A spin glass with local fields on the maple-leaf lattice, repeating every 24 sites

The infinite maple-leaf lattice consists of the integer points (x, y) with x + 3y not divisible by 7, with metric R² = x² + xy + y². Spins σ = ±1 have H = −Σ J σσ′ − Σ η σ, with bonds on the pairs at R² = 1. The couplings have periods (6,−2) and (2,4). A cell's sites are a (4,−1), b (5,−1), c (1,0), d (2,0), e (3,0), f (4,0), g (5,0), h (0,1), i (1,1), j (2,1), k (3,1), l (5,1), m (6,1), n (0,2), o (2,2), p (3,2), q (4,2), r (5,2), s (6,2), t (1,3), u (2,3), v (3,3), w (4,3), x (1,4). Two letters name a bond, which may cross into the next cell. Unless listed, J = 1 and η = 0.

Sample 1: J = −1 on bf, bx, ej, ek, gl, hn, ln, mr, ou; η = −1 on a, e; η = 1 on v, w; η = −2 on d, j, o, s, u; η = 2 on q.
Sample 2: J = −1 on bh, ci, dw, ef, gl, gn, hi, ij, in, jo, op, pv, qw, rs, tx; η = −1 on f, j, n; η = 1 on a, b, g, s, u; η = −2 on l; η = 2 on k, r.
Sample 3: J = −1 on ek, ko, lm, ln; η = −1 on e, f, o, p, r; η = −2 on n, q; η = 2 on i.
Sample 4: J = −1 on bf, cd, ch, de, dj, ij, op, ou, qr, vw; η = 1 on b, w; η = −2 on a, f, h, j; η = 2 on e, m, x.

Bound each sample's ground-state energy per cell, E₀, over all configurations of the infinite lattice.

Per cell, E = −S + 2W, where S is the sum of the strengths |J| and |η|, and W is that sum over the broken (positive) terms. A loop with a negative product of J, or a path [a…b] with a negative product of J and its two end fields, must break one of these terms. If such loops and paths are weighted so that those through each term add to at most its strength, their total weight is at most W. Those tried here repeat no letter, paths have at most 6 terms, and loops must close in the infinite lattice.

Sample 1 has S = 76. Its shortest candidates have 3 terms ([dw], [ej], [ou], [uv], abf, abx, bfg, dej, efk, ghn, hin, lmn, lmr, mrs, opu, otu), and the best weights give W ≥ 10. Breaking ab, bf, dw, ef, ej, hn, lm, mr, ou, uv in every cell would pay for these, but gives aekf no break. Allowing up to 4, 5, 6, 7 terms (53, 149, 443, 499 candidates) gives 12, 12, 38/3, 13.
The certificate puts weight 1/2 on abf, abx, bfg, dej, efk, ghn, hin, otu, [ej], [ou], [uv], dekj, glmn, mrst, [dcv], [dcw], [dwq], [opq], [qpu], lnmsr, [jicw], [qvpu], bhcvux, [dwrms], fglqvpk, ijotmln. So E₀ ≥ −76 + 2·13 = −50.
Setting σ = −1 on the whole cell breaks bf, bx, ej, ek, gl, hn, ln, mr, ou, q, v, w (a single letter is a field), so W = 13 and E₀ = −50. The shortest loops and paths proved 77% of W.

Sample 2 has S = 74. Its shortest candidates have 3 terms ([af], [bf], [fg], [fk], [jk], [lr], [rs], aef, bgh, cdi, cdw, dij, efk, ghn, jko, kop, mrs, opu, pqv, puv, qrw, qvw, stx, tux), and the best weights give W ≥ 12. Breaking cd, di, ef, gh, jk, lr, op, pv, qw, rs, tx, f in every cell would pay for these, but gives ejok no break. Allowing up to 4, 5 terms (61, 171 candidates) gives 29/2, 16.
The certificate puts weight 1 on aef, cdw, dij, ghn, jko, qrw, tux, [bf], [jek], [nmts]; 1/2 on mrs, opu, puv, pqv, [lr], [asr], [glr], [asml], [glmr], [kpou], [kpql], [lqvu]. So E₀ ≥ −74 + 2·16 = −42.
Setting σ = −1 only on c, h, l, m, n, o, q, r, t, u, v, w breaks cd, ef, gh, ij, ko, ms, pq, pu, qw, st, ux, f, j, r, u, so W = 16 and E₀ = −42. The shortest loops and paths proved 75% of W. A ground state can break terms with spare strength only at zero density, and here these are ab, ax, bg, bh, bx, ch, ci, cv, de, fg, fk, hi, in, ln, ot, sx, vw.

Sample 3 has S = 71. Its shortest candidates have 3 terms ([in], efk, ejk, gln, jko, kop, lmr), and the best weights give W ≥ 5. Breaking ek, gl, in, ko, lm in every cell would pay for these, but gives lnmr no break. Allowing up to 4 terms (25 candidates) gives 6.
The certificate puts weight 1 on efk, gln, kop, lmr, [in], [edi]. So E₀ ≥ −71 + 2·6 = −59.
Setting σ = −1 on the whole cell breaks ek, ko, lm, ln, i, so W = 6 and E₀ = −59. The shortest loops and paths proved 83% of W.

Sample 4 has S = 76. Its shortest candidates have 3 terms ([ab], [ae], [ax], [bh], [ef], [ej], abf, bfg, cdi, cdw, chi, cvw, kop, lqr, otu, qrw, qvw), and the best weights give W ≥ 11. Breaking ax, bf, ci, dw, ko, ot, qr, vw, b, e in every cell would pay for these, but gives jkpo no break. Allowing up to 4 terms (48 candidates) gives 14.
The certificate puts weight 1 on bfg, cdw, chi, kop, lqr, otu, qvw, [ax], [ej], [ef], [asm], [baf], [hnm], [hbx]. So E₀ ≥ −76 + 2·14 = −48.
Setting σ = −1 only on a, e, f, j, k, o breaks ab, as, ax, cd, ch, fg, kp, ot, qr, vw, e, h, so W = 14 and E₀ = −48. The shortest loops and paths proved 79% of W.

All this took 0.8 s, with the cell's loops and paths already listed.